Density-matrix conditions for a C₁₂H₁₂ non-Kekulé diradical with one pentagon in the Hubbard model

The molecule is C₁₂H₁₂, with the SMILES [CH2]C(=C)C(=C)C1=C([CH2])C=CC1=C. Its 12 carbons, numbered in that order, have one π orbital each, and the 12 bonds are 1–2–3, 4–5, 6–7–8, 9–10–11–12, 2–4, 4–6, 6–11 and 7–9. The Hamiltonian is H = −t Σ hᵢⱼ + U Σ nᵢ↑nᵢ↓, where hᵢⱼ = Σσ (c†ᵢσ cⱼσ + h.c.) hops along a bond. Here t = 1 and U = 4, so energies are in units of t.

We bound E₀, the lowest energy of this finite lattice model with 12 π electrons and any spin, by minimizing ⟨H⟩ under conditions that every two-electron density matrix obeys. The dual solutions are verified in interval arithmetic.

Bounds are rounded outwards (lower ones down, upper ones up, after a tiny safety margin that can shift even round values). Gaps, gains and their percentages come from the printed numbers.

The Hückel levels are −2.381, −1.835, −1.247, −1, −0.570, 0 (twice), 0.445, 0.845, 1.685, 1.802 and 2.255, so 12 free electrons leave an open shell, with two in the two orbitals at 0. The best determinant found, which breaks spin symmetry with |n↑ − n↓| up to 0.89, gives E₀ ≤ −5.195 and a Lanczos vector of spin 0 over 853,776 determinants gives E₀ ≤ −6.503, a correlation energy of 1.308.

Averaged over spin rotations and the four permutations of the atoms that preserve H, the one- and two-electron density matrices have 2169 distinct entries, which fix ⟨H⟩ and are tied by ⟨Σnᵢ⟩ = 12 and ⟨c†c(Σnᵢ − 12)⟩ = 0. Condition D asks for ⟨A†A⟩ ≥ 0 for every combination A of products cc, which gives blocks of 78 singlet and 66 triplet pairs. Alone, it lets all 66 electron pairs take the ground state of two electrons with the one-body terms divided by 11. That energy is at least −0.3925 for a singlet and −0.3833 for a triplet, so E₀ ≥ 66×(−0.3925) = −25.9050. This puts 9.96 electrons in one orbital.

Q does the same for c†c†, and G for c†c less a constant, with 144 charge and 144 spin operators. T1 and T2 ask for ⟨A†A + AA†⟩ ≥ 0 with A made of ccc or of c†cc, in which three-electron terms cancel. Here their terms lie on at most two atoms or on one of the 17 connected triples. Symmetry splits the blocks further.

conditions | largest block | seconds | E₀ ≥ | gap/correlation energy
DQ | 43 | 6.9 | −9.777 | 250%
DG | 74 | 17 | −7.118 | 47%
DQG | 74 | 20 | −7.031 | 40%
DQG + T1 | 86 | 26 | −6.869 | 28%
DQG + T2 terms within a bond | 74 | 21 | −7.031 | 40%
DQG + T2 terms on any two atoms | 206 | 30 | −6.837 | 26%
DQG + T1 + T2 | 266 | 51 | −6.723 | 17%

The optima found violate the missing conditions by these lowest eigenvalues, for A with a unit vector of coefficients over distinct products of spin orbitals.

optimum | Q (singlet, triplet) | G (charge, spin) | T1 (spin ½, 3/2) | T2 (spin ½, 3/2)
D | −4.7, −4.7 | −18, −50 | −3.8, −2.9 | −26, −25
DQ | imposed | −0.85, −0.72 | −0.12, −0.066 | −0.80, −0.68
DG | −0.075, −0.017 | imposed | −0.046, −0.031 | −0.068, −0.034
DQG | imposed | imposed | −0.018, −0.029 | −0.034, −0.034
DQG + T1 | imposed | imposed | imposed | −0.045, −0.031

A most violated T2 operator at the DQG optimum has 20%, 75% and 5% of its weight on one, two and three atoms. Of the 0.308 that T1 and T2 gain together, T1 alone brings 53% and T2 within bonds 0%. Taking one block out of DQG lowers its unrounded bound by 0.390 for G's spin block, 0.156 for G's charge block, 0.083 for Q's singlets and 0.082 for D's singlets, and by under 0.001 for D's triplets or Q's triplets. Some of the uncertified optimal moments compare with the symmetry-averaged trial state's as follows.

moment | DQ | DQG | all five | trial state
⟨n₁⟩ | 1.000 | 0.999 | 0.999 | 1.000
⟨n₂⟩ | 1.000 | 0.999 | 0.999 | 1.000
⟨n₄⟩ | 1.000 | 0.996 | 0.998 | 1.000
⟨n₅⟩ | 1.001 | 0.998 | 0.999 | 1.000
⟨n₆⟩ | 1.006 | 1.008 | 1.008 | 1.006
⟨n₁↑n₁↓⟩ | 0.034 | 0.054 | 0.055 | 0.057
⟨n₂↑n₂↓⟩ | 0.058 | 0.108 | 0.119 | 0.119
⟨n₄↑n₄↓⟩ | 0.055 | 0.107 | 0.118 | 0.121
⟨n₅↑n₅↓⟩ | 0.043 | 0.058 | 0.062 | 0.064
⟨n₆↑n₆↓⟩ | 0.051 | 0.098 | 0.112 | 0.114
⟨h₁₂⟩ | 1.153 | 0.991 | 0.984 | 0.994
⟨h₂₄⟩ | 0.542 | 0.697 | 0.704 | 0.651
⟨h₄₅⟩ | 1.358 | 1.079 | 1.085 | 1.097
⟨h₄₆⟩ | 0.837 | 0.847 | 0.860 | 0.835
⟨h₆₇⟩ | 0.776 | 0.778 | 0.784 | 0.721
⟨S₁·S₂⟩ | −0.969 | −0.369 | −0.353 | −0.350
⟨S₂·S₄⟩ | −0.201 | −0.166 | −0.152 | −0.137
⟨S₄·S₅⟩ | −1.159 | −0.426 | −0.402 | −0.404
⟨S₄·S₆⟩ | −0.515 | −0.222 | −0.228 | −0.227
natural occupation 5 | 1.834 | 1.553 | 1.538 | 1.591
natural occupation 6 | 1.002 | 0.998 | 0.999 | 1.000
natural occupation 7 | 1.001 | 0.995 | 0.995 | 0.998
natural occupation 8 | 0.166 | 0.458 | 0.466 | 0.406

As U varies, the first three rungs give these lower bounds.

U | best determinant | trial spin | E₀ ≤ | DQ | DG | DQG | last gap/correlation energy
−4 | −29.230 | 0 | −30.553 | −264.001 | −31.196 | −31.075 | 39%
1 | −11.285 | 0 | −11.496 | −12.268 | −11.590 | −11.571 | 36%
2 | −8.675 | 0 | −9.413 | −11.201 | −9.694 | −9.644 | 31%
4 | −5.195 | 0 | −6.503 | −9.777 | −7.118 | −7.031 | 40%
8 | −2.713 | 0 | −3.735 | −8.044 | −4.494 | −4.420 | 67%
16 | −1.369 | 0 | −1.947 | −6.140 | −2.525 | −2.491 | 94%